Partition function of an Ising spin glass on a Möbius ladder of 5 rungs

Spins σ = ±1 on sites a to j have H = −ΣJσσ′ over 15 bonds.
J = 1: af
J = −1: aj, ch, de, di, fg, gh
J = 2: bc, bg, ef, ej
J = −2: ab, cd, hi, ij
Bound ln Z at kT = 3.

Bounds are rounded outwards (lower ones down, upper ones up), and the gaps between them come from the printed numbers.

As a trial state, keep only the tree ab, bc, bg, cd, ch, ef, ej, hi, ij. Correlations multiply along it, with t₁ = tanh(1/3) = 0.3215 and t₂ = tanh(2/3) = 0.5828, so the other bonds' J⟨σσ⟩ are: af via bchije, t₁t₂⁶; aj via bchi, −t₁t₂⁴; de via chij, −t₁t₂⁴; di via ch, t₁t₂²; fg via ejihcb, t₁t₂⁶; gh via bc, t₁t₂². Gibbs–Bogoliubov adds (2t₁t₂² − 2t₁t₂⁴ + 2t₁t₂⁶)/T to 10 ln 2 + 8 ln cosh(2/3) + ln cosh(1/3), so ln Z ≥ 8.702. Retuning the tree's correlations gives 8.725, with ch moving most, to −0.50.

If a random tree contains each bond with probability ρ, then H is the mean of tree models with couplings J/ρ, and convexity bounds ln Z from above. With the two trees
ab, aj, bc, bg, di, ef, ej, gh, ij
af, bg, cd, ch, de, ef, ej, fg, hi
equally likely, ln Z ≤ 10 ln 2 + (5/2) ln cosh(4/3) + (13/2) ln cosh(2/3) ≤ 10.049. Weighting all spanning trees by Π|J| makes ρ = |J| times the effective resistance: it runs from about 0.46 on ch to about 0.72 on ef. The unrounded values give 9.907.

Any n sites can hold Σρ ≤ n − 1, and within that limit the best ρ evens out |J|/ρ. The densest part is the whole graph, with Σ|J| = 23 for nine tree bonds. So ln Z ≤ 10 ln 2 + 9 ln cosh(23/27) ≤ 9.865, whatever the signs.

Splitting Z by the relative signs of some spins merges them into one, which feels the sum of their fields. Each line bounds one branch's ln Z with its own best ρ, after any constant ΣJσσ′/T among the merged spins.
e = i: field −2d + 2f − 2h; 9 ln 2 + 7 ln cosh(6/7) + ln cosh(1/3) ≤ 8.600
e = −i: field 2f + 2h + 4j; 9 ln 2 + ln cosh(4/3) + 6 ln cosh(5/6) + ln cosh(2/3) ≤ 9.033
e = i = g: field 2b − 2d + f − 3h; 8 ln 2 + 4 ln cosh(1) + 2 ln cosh(2/3) + ln cosh(1/3) ≤ 7.750
e = i = −g: field −2b − 2d + 3f − h; 8 ln 2 + ln cosh(1) + 4 ln cosh(11/12) + ln cosh(2/3) + ln cosh(1/3) ≤ 7.729
e = −i = g: field 2b + f + h + 4j; 8 ln 2 + ln cosh(4/3) + 2 ln cosh(5/6) + 4 ln cosh(2/3) ≤ 7.709
e = −i = −g: field −2b + 3f + 3h + 4j; 8 ln 2 + ln cosh(4/3) + 5 ln cosh(1) + ln cosh(2/3) ≤ 8.629
e = i = g = a: field −2d + 2f − 3h − j; 7 ln 2 + ln cosh(1) + 2 ln cosh(5/6) + 2 ln cosh(2/3) + ln cosh(1/3) ≤ 6.3818
e = i = g = −a: field 4b − 2d − 3h + j; 7 ln 2 + ln cosh(4/3) + 3 ln cosh(10/9) + ln cosh(1/3) ≤ 7.1766
e = i = −g = a: field −4b − 2d + 4f − h − j; 7 ln 2 + 2 ln cosh(4/3) + 2 ln cosh(1) + ln cosh(2/3) + ln cosh(1/3) ≤ 7.3964
e = i = −g = −a: field −2d + 2f − h + j; 7 ln 2 + 5 ln cosh(2/3) + ln cosh(1/3) ≤ 5.9440
e = −i = g = a: field 2f + h + 3j; 7 ln 2 + ln cosh(1) + 3 ln cosh(2/3) + 2 ln cosh(1/3) ≤ 6.0174
e = −i = g = −a: field 4b + h + 5j; 7 ln 2 + ln cosh(5/3) + ln cosh(4/3) + 3 ln cosh(2/3) ≤ 7.1905
e = −i = −g = a: field −4b + 4f + 3h + 3j; 7 ln 2 + 2 ln cosh(4/3) + 3 ln cosh(1) + ln cosh(2/3) ≤ 7.7756
e = −i = −g = −a: field 2f + 3h + 5j; 7 ln 2 + ln cosh(5/3) + ln cosh(1) + 3 ln cosh(2/3) + ln cosh(1/3) ≤ 6.9714
The table sums Z over these branches and those of further splits, giving each its own retuned tree for the lower bound. The spins are picked greedily for the upper bound, in an untimed search. Gaps are relative to ln Z − 10 ln 2, which by enumeration is 2.039.
spins merged | ln Z ≥ | ln Z ≤ | gap | time
ei | 8.805 | 9.533 | 36% | 0.08 s
eig | 8.857 | 9.427 | 28% | 0.1 s
eiga | 8.930 | 9.116 | 9.1% | 0.2 s
eigac | 8.969 | 8.970 | 0.049% | 0.03 s

Of five rings of 4 bonds, afej and deji are frustrated. Enumeration gives the levels −19 (×2), −15 (×8), −13 (×22), −11 (×30), … and ln Z = 8.970. Bethe's choice ρ = 1 gives 8.973, which the bounds already show to be too high. At other temperatures, without branching, ln Z is bounded as follows.
T | tree ≥ | exact | reweighted ≤
12 | 7.04 | 7.07 | 7.14
6 | 7.38 | 7.47 | 7.73
3/2 | 13.65 | 13.83 | 16.32
3/4 | 26.04 | 26.05 | 31.37